# A lower bound from separate bonds, with squares for the couplings between them: two C–C σ bonds of methyloxirane with its C1–C2 bond stretched to 2.60 Å

Methyloxirane (C₃H₆O, SMILES CC1CO1, with its heavy atoms numbered from the left), with its C1–C2 bond stretched from 1.51 to 2.60 Å. Bond lengths in Å: C2–C3 1.46. We keep 4 electrons in 4 atom-centred combinations of RHF/6-31G* orbitals, and freeze the other 28. They are 1 = sp(C2→C3), 2 = sp(C3→C2), 3 = sp(C1→C2), 4 = sp(C2→C1). Only the Coulomb integrals (pp|qq) and the larger exchange integrals (pq|pq) are kept, and the mean field of the others is included in h.

H = Σ h_pq E_pq + ½ Σ (pq|rs) (E_pq E_rs − δ_qr E_ps), where E_pq = a†_p↑ a_q↑ + a†_p↓ a_q↓. It is defined by these rounded integrals, in units of 5 millihartree, with h_pq = h_qp and (pq|rs) = (qp|rs) = (rs|pq). Any others are zero.
h11 = −347, h22 = −292, h33 = −220, h44 = −326, h12 = −76, h13 = −1, h14 = −11, h23 = −3, h24 = −2, h34 = −21
(11|11) = 157, (11|22) = 95, (11|33) = 46, (11|44) = 113, (22|22) = 154, (22|33) = 36, (22|44) = 67, (33|33) = 117, (33|44) = 58, (44|44) = 129
(14|14) = 10

Proved bounds are rounded outwards, the gaps between them come from the printed numbers, and a number after “at most” is rounded up. Means, estimates and other approximate numbers below are rounded one at a time, so a list of them can miss its exact total in the last digit, and one that shows as zero may just be small. The bounds and gains that are used to compare choices come from unrounded coefficients, so a proof with rounded ones can differ from them. Choices that are combined are tuned again together, so their gains do not simply add.

The aim is to bound the lowest energy E of 4 electrons from below, while solving nothing larger than two orbitals. Write E12 for E_pq with p = 1 and q = 2, n1 = E11, T12 = E12 + E21, d1 = n1 (n1 − 1)/2 for double occupation, and |X|² = X†X.

An exchange integral K = (pq|pq) contributes −½ K n_p n_q − 2K S_p·S_q + K P_pq to H, where S_p is the spin in orbital p and P_pq = (E_pq² + E_qp²)/2 moves a pair. Between fragments, count its first term as part of the Coulomb repulsion.

## Choosing the fragments

Keep together pairs of orbitals that form bonds in the Hartree–Fock state, and give each fragment the number of electrons that it has there, rounded:
A: orbitals 1 and 2, joined by h12 = −76, with two electrons
B: orbitals 3 and 4, joined by h34 = −21, with two electrons
Solving each bond in the mean field of the rest gives occupations near m = (1, 1, 1, 1). The potential that these put on each orbital from the other fragments is (154, 103, 82, 175). Measure each fragment's excess of electrons Q, and each bond's dipole D, from them:
QA = n1 + n2 − 2, QB = n3 + n4 − 2
DA = (n1 − n2)/2, DB = (n3 − n4)/2

Then, with the mean field's double counting as the constant,
H = −257 + HA + HB + W − T13 − 11 T14 − 3 T23 − 2 T24 − 20 S1·S4 + 10 P14
HA = −193 n1 − 189 n2 + 157 d1 + 154 d2 + 95 n1 n2 − 76 T12
HB = −138 n3 − 151 n4 + 117 d3 + 129 d4 + 58 n3 n4 − 21 T34
W = 64.25 QA QB − 46.5 QA DB + 25.5 QB DA − 31 DA DB

## A trial state

Each bond's lowest singlet comes from a 3 × 3 matrix. With the electrons created in the order of their orbitals, up before down, the fragments' states are close to
φA = 41|20⟩ + 50|↑↓⟩ − 50|↓↑⟩ + 41|02⟩, with ⟨HA⟩ ≈ −411.73 and ⟨DA²⟩ ≈ 0.40
φB = 23|20⟩ + 50|↑↓⟩ − 50|↓↑⟩ + 27|02⟩, with ⟨HB⟩ ≈ −251.71 and ⟨DB²⟩ ≈ 0.20
From the unrounded means, their product Φ has an energy of about −920.45. Mixing in a little of what the couplings do to it, in amounts that are tuned numerically with the whole of H, gives
ψ = (1 + 0.1 DA DB + 0.04 E14 + 0.06 E41 + 0.04 E42) Φ
and summing exactly over its determinants shows that E ≤ −921.33.

## A first bound

Each T lies between −2 and 2, so the hops between fragments contribute at least −34. Each P_pq − 2 S_p·S_q is at least −1, as its two parts act on different occupations, so the exchange contributes at least −10. W has only cross terms, and since 2xy ≥ −x² − y², it becomes a sum of squares once enough of each Q² and D² is added. What is added is subtracted from that fragment's Hamiltonian. The amounts are tuned numerically. A Q² costs nothing so long as the fragment still prefers its own number of electrons, but a D² costs its mean value, so the tuning keeps those small.

Completing squares exactly, with the last Q eliminated, confirms that
W + 93.3 QA² + 49.9 QB² + 18.5 DA² + 29.6 DB² ≥ 0.
Subtract from each fragment's Hamiltonian all the terms that were added for it to complete squares, and also μQ, with μ = −22, which changes nothing as the Q add up to zero. Its lowest levels with each number of electrons, rounded down, are then these.

| fragment | 0 | 1 | 2 | 3 | 4 |
| --- | --- | --- | --- | --- | --- |
| A | −417.20 | −386.96 | −419.46 | −379.43 | −402.20 |
| B | −243.60 | −245.79 | −259.12 | −250.81 | −255.60 |

Adding the lowest of each gives E ≥ −257 − 34 − 10 − 419.46 − 259.12 = −979.58.

The lower bound is at most 58.25 below the upper bound. Evaluating each nonnegative part in ψ shows where that slack lies.

| part | slack |
| --- | --- |
| the bound on the hops | 32.76 |
| the bound on the exchange | 10.02 |
| the quadratic form | 13.26 |
| fragment A, above its lowest level | 0.63 |
| fragment B, above its lowest level | 1.58 |

## What to improve

The couplings lower the energy from Φ to ψ by only about 0.88, as they act at second order, while this bound pays for them at first order. The cure is to use squares whose large part gives zero on Φ.

For the hops, it may help to use each bond's bonding and antibonding orbitals, which are nearly full and nearly empty unless the bond is stretched. Name them after the bond, with a star for antibonding. Before normalizing, simple ones are
A = (1, 1) and A* = (1, −1) on orbitals 1 and 2, with ⟨nA*⟩ ≈ 0.02 in φA
B = (1, 1) and B* = (1, −1) on orbitals 3 and 4, with ⟨nB*⟩ ≈ 0.20 in φB
Between the normalized orbitals, the hops are
−8.5 T(A, B) + 4.5 T(A, B*) − 3.5 T(A*, B) + 5.5 T(A*, B*)

With the best coefficients, better squares would gain this much (computed, not proved).

| better squares for | gain |
| --- | --- |
| the hops as they stand | 19.26 |
| the hops in terms of bonding and antibonding orbitals | 28.29 |
| the exchange | 7.75 |
| the dipoles | 13.85 |

Combined with the exchange and the dipoles, the two ways of treating the hops would gain about 44.40 and 50.35 in all, when tuned together. Treat the hops in terms of bonding and antibonding orbitals, the exchange and the dipoles.

Besides rounding, two things can make a proof fall short: its tuning leaves safety margins, and it doesn't split a coupling between two fragments if either unrounded part would be under a fifth of it.

## Squares for the hops that Pauli's principle blocks

A hop τ T between two nearly full orbitals p and q can hardly act. Summing over spin, |α a_p† − τ a_q†|²/α = τ T_pq + α (2 − n_p) + (τ²/α)(2 − n_q), in which both new terms nearly vanish on Φ. Between two nearly empty orbitals, use |α a_p + τ a_q|²/α in the same way. With α tuned, and rounding up,
−8.5 T(A, B) + 17.5(2 − nA) + 4.13(2 − nB) ≥ 0
5.5 T(A*, B*) + 12 nA* + 2.53 nB* ≥ 0

Bond B doesn't fit that premise well: 2 − nB and nB* both have a mean of about 0.20 in Φ, so its terms don't nearly vanish, and its squares, though still valid, can leave more slack.

## Squares for the charge transfer

Let [Q > 0] and [Q < 0] project on too many and too few electrons in the fragment of orbital p. Removing an electron from p either starts from Q > 0 or ends at Q < 0, so, summing over spin,
|α a_p [Q > 0] + τ a_q|²/α + |α′ a_p† [Q < 0] − τ a_q†|²/α′ = τ T_pq + α n_p [Q > 0] + (τ²/α) n_q + α′ (2 − n_p) [Q < 0] + (τ²/α′)(2 − n_q).
The terms with α and α′ act only on ionized fragments, whose levels have room to come down. A hop's coefficient can be split into a part τ for each of its ends, to use the room in both fragments. With tuned values, and rounding up,
2 T(A, B*) + 6 nA [QA > 0] + 0.67 nB* + 13(2 − nA) [QA < 0] + 0.31(2 − nB*) ≥ 0
2.5 T(A, B*) + 15 nB* [QB > 0] + 0.42 nA + 4(2 − nB*) [QB < 0] + 1.57(2 − nA) ≥ 0
−1.5 T(A*, B) + 13 nA* [QA > 0] + 0.18 nB + 4.1(2 − nA*) [QA < 0] + 0.55(2 − nB) ≥ 0
−2 T(A*, B) + 2.8 nB [QB > 0] + 1.43 nA* + 15(2 − nB) [QB < 0] + 0.27(2 − nA*) ≥ 0

## Squares for the exchange

The spin S_p of one orbital in a bond turns the bond's singlet into its triplet. So does the anti-Hermitian spin current S_pq − S_qp, where S_pq = ½ a_p† σ a_q with σ the Pauli matrices. A combination Y of the two annihilates the singlet if, apart from its sign, the current's coefficient is the covalent amplitude divided by the sum of the ionic ones. Rounding that gives
Y1 = S1 − 0.61(S12 − S21)

For a spin S_r in another fragment, summing over components, |α Y_p + ½ τ S_r|²/α = τ S_p·S_r + α |Y_p|² + (τ²/4α) S_r², and α can grow until an excited level of p's fragment comes down to its ground state. With tuned values, and rounding up,
−20 S1·S4 + 46|Y1|² + 2.18 S4² ≥ 0

Removing a pair from orbital p, with b_p = a_p↓ a_p↑, either starts from Q > 0 in its fragment or ends at Q < −1. With brackets for the projectors on these, and e_p = 1 − n_p + d_p for an empty orbital, the squares |α b_p [Q > 0] + τ b_q|²/α + |α′ b_p† [Q < −1] + τ b_q†|²/α′ give, after rounding up,
10 P14 + 36 d1 [QA > 0] + 2.78 d4 + 41 e1 [QA < −1] + 2.44 e4 ≥ 0

## Squares for the dispersion

Give half of each product of two dipoles to each of its bonds. The terms of W with a dipole are then Σ D V, where the fields are
VA = 25.5 QB − 15.5 DB
VB = −46.5 QA − 15.5 DA
D doesn't vanish on a bond's state φ, but the anti-Hermitian current E_pq − E_qp excites φ in nearly the same way. So R = D + y (E_pq − E_qp) nearly annihilates it, when y minimizes the length of Rφ:
RA = DA − 0.41(E12 − E21), with ⟨|RA|²⟩ ≈ 0.000 in φA
RB = DB − 0.25(E34 − E43), with ⟨|RB|²⟩ ≈ 0.002 in φB
The current drops out of the cross term of the square w |R + V/2w|² = w |R|² + D V + V²/4w, because it commutes with V. That replaces D V by −V²/4w, a polarization energy, and subtracts w |R|² from the bond's Hamiltonian. So w can grow until that brings one of the bond's other levels down to φ. Tuning all the coefficients together gives w = 52.3 for A and w = 44.9 for B. What is left of W is its terms with two Q, which we call W′.

## The improved bound

Completing squares exactly, with the last Q eliminated, confirms that
W′ − VA²/209.2 − VB²/179.6 + 63.4 QA² + 29.6 QB² + 3 DA² + 2.3 DB² ≥ 0.
Subtract from each fragment's Hamiltonian all the terms that were added for it to complete squares, and also μQ, with μ = −21, which changes nothing as the Q add up to zero. Its lowest levels with each number of electrons, rounded down, are then these.

| fragment | 0 | 1 | 2 | 3 | 4 |
| --- | --- | --- | --- | --- | --- |
| A | −409.48 | −413.01 | −415.26 | −413.72 | −386.30 |
| B | −210.82 | −255.55 | −257.08 | −255.26 | −221.54 |

Adding the lowest of each gives E ≥ −257 − 415.26 − 257.08 = −929.34.

The lower bound is at most 8.01 below the upper bound. Evaluating each nonnegative part in ψ shows where that slack lies.

| part | slack |
| --- | --- |
| the squares for T(A, B) | 1.12 |
| the squares for T(A, B*) | 0.93 |
| the squares for T(A*, B) | 0.83 |
| the squares for T(A*, B*) | 0.73 |
| the squares for S1·S4 | 1.35 |
| the squares for P14 | 0.58 |
| the square with RA | 0.07 |
| the square with RB | 0.42 |
| the quadratic form | 0.97 |
| fragment A, above its lowest level | 0.45 |
| fragment B, above its lowest level | 0.56 |

## Result

So −929.34 ≤ E ≤ −921.33 is proved for this Hamiltonian. The window is 8.01 wide (about 40 millihartree). Diagonalizing in floating point gives E ≈ −921.59, which isn't part of the proof.

# The same method for 6 electrons in 5 orbitals of carbamic acid with its H5–N–C–O3 dihedral at 30°

Carbamic acid (CH₃NO₂, SMILES NC(=O)O, with its heavy atoms numbered from the left), turned about its N–C bond so that the dihedral H5–N–C–O3 is 30° (from 180°). Bond lengths in Å: N–C 1.35; C–O3 1.20. We keep 6 electrons in 5 atom-centred combinations of RHF/cc-pVDZ orbitals, and freeze the other 26. They are 1 = sp(N→C), 2 = sp(C→N), 3 = p(C), 4 = p(O3), 5 = p(N). Only the Coulomb integrals (pp|qq) and the larger exchange integrals (pq|pq) are kept, and the mean field of the others is included in h. Off-diagonal elements of h that are smaller than 20 millihartree are dropped.

H = Σ h_pq E_pq + ½ Σ (pq|rs) (E_pq E_rs − δ_qr E_ps), where E_pq = a†_p↑ a_q↑ + a†_p↓ a_q↓. It is defined by these rounded integrals, in millihartree, with h_pq = h_qp and (pq|rs) = (qp|rs) = (rs|pq). Any others are zero.
h11 = −3133, h22 = −2722, h33 = −2363, h44 = −2191, h55 = −2685, h12 = −590, h34 = −187, h35 = −127, h45 = 24
(11|11) = 954, (11|22) = 570, (11|33) = 412, (11|44) = 264, (11|55) = 686, (22|22) = 844, (22|33) = 638, (22|44) = 361, (22|55) = 425, (33|33) = 642, (33|44) = 379, (33|55) = 337, (44|44) = 796, (44|55) = 227, (55|55) = 670
(15|15) = 74, (23|23) = 73

The aim is to bound the lowest energy E of 6 electrons from below, while solving nothing larger than two orbitals.

## Choosing the fragments

Keep together pairs of orbitals that form bonds in the Hartree–Fock state, and give each fragment the number of electrons that it has there, rounded:
A: orbitals 1 and 2, joined by h12 = −590, with two electrons
B: orbitals 3 and 4, joined by h34 = −187, with two electrons
C: orbital 5, with two electrons
Solving each bond in the mean field of the rest gives occupations near m = (1.1, 0.9, 0.6, 1.4, 2). The potential that these put on each orbital from the other fragments is (1914.8, 1716.3, 1668.55, 1069.3, 1616.4). Measure each fragment's excess of electrons Q, and each bond's dipole D, from them:
QA = n1 + n2 − 2, QB = n3 + n4 − 2, QC = n5 − 2
DA = (n1 − n2)/2 − 0.1, DB = (n3 − n4)/2 + 0.4

Then, with the mean field's double counting as the constant,
H = −4690.95 + HA + HB + HC + W − 127 T35 + 24 T45 − 148 S1·S5 + 74 P15 − 146 S2·S3 + 73 P23
HA = −1218.2 n1 − 1005.7 n2 + 954 d1 + 844 d2 + 570 n1 n2 − 590 T12
HB = −694.45 n3 − 1121.7 n4 + 642 d3 + 796 d4 + 379 n3 n4 − 187 T34
HC = −1068.6 n5 + 670 d5
W = 409.625 QA QB + 537 QA QC + 194.25 QA DB + 282 QB QC − 143.25 QB DA + 224 QC DA + 110 QC DB − 92.5 DA DB

## A trial state

Each bond's lowest singlet comes from a 3 × 3 matrix. With the electrons created in the order of their orbitals, up before down, the fragments' states are close to
φA = 49|20⟩ + 50|↑↓⟩ − 50|↓↑⟩ + 39|02⟩, with ⟨HA⟩ ≈ −2688.7 and ⟨DA²⟩ ≈ 0.43
φB = 15|20⟩ + 40|↑↓⟩ − 40|↓↑⟩ + 50|02⟩, with ⟨HB⟩ ≈ −1743.5 and ⟨DB²⟩ ≈ 0.31
φC = |2⟩, with ⟨HC⟩ ≈ −1467.2
From the unrounded means, their product Φ has an energy of about −10590.3. Mixing in a little of what the couplings do to it, in amounts that are tuned numerically with the whole of H, gives
ψ = (1 + 0.04 DA DB + 0.25 E35 − 0.12 E45) Φ
and summing exactly over its determinants shows that E ≤ −10655.8.

## A first bound

Each T lies between −2 and 2, so the hops between fragments contribute at least −302. Each P_pq − 2 S_p·S_q is at least −1, as its two parts act on different occupations, so the exchange contributes at least −147.

Completing squares exactly, with the last Q eliminated, confirms that
W + 625 QA² + 299 QB² + 332 QC² + 160 DA² + 100 DB² ≥ 0.
Subtract from each fragment's Hamiltonian all the terms that were added for it to complete squares, and also μQ, with μ = −62, which changes nothing as the Q add up to zero. Its lowest levels with each number of electrons, rounded down, are then these.

| fragment | 0 | 1 | 2 | 3 | 4 |
| --- | --- | --- | --- | --- | --- |
| A | −2625.6 | −2437.5 | −2759.8 | −2492.6 | −2747.4 |
| B | −1336.0 | −1565.3 | −1776.1 | −1735.8 | −1766.3 |
| C | −1452.0 | −1462.6 | −1467.2 | none | none |

Adding the lowest of each gives E ≥ −4690.95 − 302 − 147 − 2759.8 − 1776.1 − 1467.2 = −11143.05.

The lower bound is at most 487.3 below the upper bound.

| part | slack |
| --- | --- |
| the bound on the hops | 189.9 |
| the bound on the exchange | 147.0 |
| the quadratic form | 140.6 |
| fragment A, above its lowest level | 2.6 |
| fragment B, above its lowest level | 6.6 |
| fragment C, above its lowest level | 0.6 |

## What to improve

The couplings lower the energy from Φ to ψ by only about 65.5, as they act at second order, while this bound pays for them at first order.

For the hops, it may help to use each bond's bonding and antibonding orbitals, which are nearly full and nearly empty unless the bond is stretched. Before normalizing, simple ones are
A = (1, 1) and A* = (1, −1) on orbitals 1 and 2, with ⟨nA*⟩ ≈ 0.01 in φA
B = (3, 4) and B* = (4, −3) on orbitals 3 and 4, with ⟨nB*⟩ ≈ 0.05 in φB
Between the normalized orbitals, the hops are
−57 T(B, 5) − 116 T(B*, 5)

With the best coefficients, better squares would gain this much (computed, not proved).

| better squares for | gain |
| --- | --- |
| the hops as they stand | 138.4 |
| the hops in terms of bonding and antibonding orbitals | 134.7 |
| the exchange | 127.6 |
| the dipoles | 97.2 |

Combined with the exchange and the dipoles, the two ways of treating the hops would gain about 442.0 and 435.6 in all, when tuned together. Treat the hops as they stand, the exchange and the dipoles.

## Squares for the charge transfer

With tuned values, and rounding up,
−127 T35 + 283(2 − n5) [QC < 0] + 57(2 − n3) ≥ 0
24 T45 + 32.4(2 − n5) [QC < 0] + 17.8(2 − n4) ≥ 0

## Squares for the exchange

The spin S_p of one orbital in a bond turns the bond's singlet into its triplet. So does the anti-Hermitian spin current S_pq − S_qp, where S_pq = ½ a_p† σ a_q with σ the Pauli matrices. A combination Y of the two annihilates the singlet if, apart from its sign, the current's coefficient is the covalent amplitude divided by the sum of the ionic ones. Rounding that gives
Y1 = S1 − 0.57(S12 − S21)
Y2 = S2 + 0.57(S12 − S21)

The spin of a filled or empty orbital gives zero on Φ as it is, so there Y_p = S_p. With tuned values, and rounding up,
−148 S1·S5 + 217|Y1|² + 25.3 S5² ≥ 0
−146 S2·S3 + 409|Y2|² + 13.1 S3² ≥ 0

Removing a pair from orbital p, with b_p = a_p↓ a_p↑, either starts from Q > 0 in its fragment or ends at Q < −1. With brackets for the projectors on these, and e_p = 1 − n_p + d_p for an empty orbital, the squares |α b_p [Q > 0] + τ b_q|²/α + |α′ b_p† [Q < −1] + τ b_q†|²/α′ give
74 P15 + 255 e5 [QC < −1] + 21.5 e1 ≥ 0
73 P23 + 222 d2 [QA > 0] + 24.1 d3 + 1589 e2 [QA < −1] + 3.4 e3 ≥ 0

## Squares for the dispersion

The terms of W with a dipole are then Σ D V, where the fields are
VA = −143.25 QB + 224 QC − 46.25 DB
VB = 194.25 QA + 110 QC − 46.25 DA
D doesn't vanish on a bond's state φ, but the anti-Hermitian current E_pq − E_qp excites φ in nearly the same way. So R = D + y (E_pq − E_qp) nearly annihilates it, when y minimizes the length of Rφ:
RA = DA − 0.44(E12 − E21), with ⟨|RA|²⟩ ≈ 0.000 in φA
RB = DB − 0.34(E34 − E43), with ⟨|RB|²⟩ ≈ 0.013 in φB
Tuning all the coefficients together gives w = 702 for A and w = 226 for B.

## The improved bound

Completing squares exactly, with the last Q eliminated, confirms that
W′ − VA²/2808 − VB²/904 + 347 QA² + 135 QB² + 223 QC² + 7 DA² + 7 DB² ≥ 0.
Subtract from each fragment's Hamiltonian all the terms that were added for it to complete squares, and also μQ, with μ = 163, which changes nothing as the Q add up to zero. Its lowest levels with each number of electrons, rounded down, are then these.

| fragment | 0 | 1 | 2 | 3 | 4 |
| --- | --- | --- | --- | --- | --- |
| A | −2679.6 | −2063.6 | −2695.8 | −2685.6 | −2312.9 |
| B | −404.3 | −1296.2 | −1848.2 | −1844.8 | −1605.7 |
| C | −1451.8 | −1463.0 | −1467.2 | none | none |

Adding the lowest of each gives E ≥ −4690.95 − 2695.8 − 1848.2 − 1467.2 = −10702.15.

The lower bound is at most 46.4 below the upper bound.

| part | slack |
| --- | --- |
| the squares for T35 | 10.4 |
| the squares for T45 | 2.2 |
| the squares for S1·S5 | 2.4 |
| the squares for P15 | 3.7 |
| the squares for S2·S3 | 5.5 |
| the squares for P23 | 3.0 |
| the square with RA | 6.8 |
| the square with RB | 3.8 |
| the quadratic form | 5.4 |
| fragment A, above its lowest level | 0.3 |
| fragment B, above its lowest level | 2.3 |
| fragment C, above its lowest level | 0.5 |
| rounding of the total and of the rows above | 0.1 |

## Result

So, rounding outwards, −10702.2 ≤ E ≤ −10655.8 is proved for this Hamiltonian. The window is 46.4 millihartree wide. Diagonalizing in floating point gives E ≈ −10667.6, which isn't part of the proof.